One electron on the bare nuclei of C₃H₇NOS (SMILES NC(=O)CCS)

The 13 nuclei of C₃H₇NOS are fixed by this idealized Z-matrix, in bohr and degrees:
N1
C2 N1 2.6
O3 C2 2.3 N1 121
C4 C2 2.85 N1 114 O3 180
C5 C4 2.85 C2 111 N1 180
S6 C5 3.45 C4 110 C2 180
H7 N1 1.9 C2 123 O3 175
H8 N1 1.9 C2 118 O3 0
H9 C4 2.05 C2 108 N1 −60
H10 C4 2.05 C2 108 N1 60
H11 C5 2.05 C4 111 C2 −60
H12 C5 2.05 C4 111 C2 60
H13 S6 2.55 C5 96 C4 180
One nonrelativistic electron in ℝ³ has H = −½Δ − Σ Zᵢ/rᵢ in atomic units. We enclose the deepest levels of this ion, C₃H₇NOS⁵⁵⁺.

Bounds are rounded outwards (lower ones down, upper ones up). Percentages come from the printed numbers.

Near a nucleus Z, the other 12 attract by Φ + U₁ + U₂ + …, where the multipole Uₗ has the angular mean square (Mₗrˡ)²/(2l+1), so M₁ is the field. Its 1s level should be near e = −Z²/2 − Φ. Distances are shown rounded, but all sums use them unrounded.
S6: Φ = 7/9.74 + 6/7.77 + 8/8.67 + 6/5.17 + 6/3.45 + 1/9.86 + 1/11.5 + 2×1/5.51 + 2×1/4.54 + 1/2.55 ≈ 6.697, so e ≈ −134.697. The fields, 0.50 from C5, 0.22 from C4, 0.15 from H13, 0.11 from O3 and 8 more, combine to M₁ = 1.09; M₂ = 0.210 and M₃ = 0.060.

Cutting space into disjoint balls and their exterior, with Neumann conditions, lowers every level. For a nucleus alone in a ball of radius d, the slopes of hydrogen's regular s and p solutions at Zd give floors, in units of Z²: S (d = 1) has its first two levels above −0.501×256 and −0.126×256; O (d = 0.6) has no level under −0.509×64; N (d = 0.7) has no level under −0.508×49; C (d = 0.7) has no level under −0.522×36; H (d = 0.5) has no level under −3.056. In O3's ball the others attract by at most Σ Z/(distance − 0.6) ≈ 7/3.67 + 6/1.7 + 6/3.98 + 6/4.65 + 16/8.07 + 1/5.39 + 1/4.09 + 2×1/5.24 + 2×1/4.58 + 1/8.92, which rounds up to 11.6. The exterior's potential is harmonic, so it is lowest on some ball's surface. For each ball, here are that attraction, the floors under its first two levels, and the floor under the potential on its surface.
ball | others | first | second | surface
N1 | 12.2 | −37.1 | – | −22.2
C2 | 17.1 | −35.9 | – | −25.7
O3 | 11.6 | −44.2 | – | −25.0
C4 | 15.7 | −34.5 | – | −24.3
C5 | 15.6 | −34.4 | – | −24.2
S6 | 8.5 | −136.8 | −40.8 | −24.5
H9 (the worst H) | 14.9 | −18.0 | – | −16.9
So at most one level lies under ρ = −44.2, set by O3's first level, and the ground energy is at least −136.8, against −1568 for the united atom. The balls tried give no ρ a full hartree above the 1s levels of C, N and O, so those aren't enclosed.

With that count, Temple's lower bound lies about σ²/(−44.2 − e) under the energy of a trial function with variance σ². A plain 1s has σ² ≈ M₁²/Z² + 9M₂²/2Z⁴ + 45M₃²/Z⁶. The factor 1 + Σ Uₗ(1/(lZ²) + r/((l+1)Z)), over l ≤ L, cancels those multipoles and gains about 9M₁²/4Z⁴ + 15M₂²/2Z⁶ + 525M₃²/8Z⁸.
S6: σ² ≈ 1.09²/256 + 0.210²/14564 + 0.060²/372827 ≈ 0.0046, and with every remainder bounded it is at most 0.0047, costing 0.0047/90.5 = 5.2×10⁻⁵. Polarizing gains 4.1×10⁻⁵ + 2.0×10⁻⁸ + 5.5×10⁻¹¹, and leaves σ² ≤ 3.3×10⁻⁶, 2.3×10⁻⁸, 1.3×10⁻⁸ for L = 1, 2, 3.

Temple's and Ritz's bounds take 0.1 s of interval arithmetic. The table has the level's enclosure without polarization, its widths before rounding as L grows, and the best enclosure.
level | near | L=0 | widths at L=1, 2, 3 | best | width/Φ
1 | S6 | [−134.697327, −134.697274] | 4×10⁻⁸, 2×10⁻¹⁰, 1×10⁻¹⁰ | [−134.697315343, −134.697315342] | 1×10⁻⁸%

To more digits S6's e is in [−134.6972744, −134.6972743], so level 1 lies between 4.09×10⁻⁵ and 4.11×10⁻⁵ below it. The balls' −136.8 was 1.6% too low.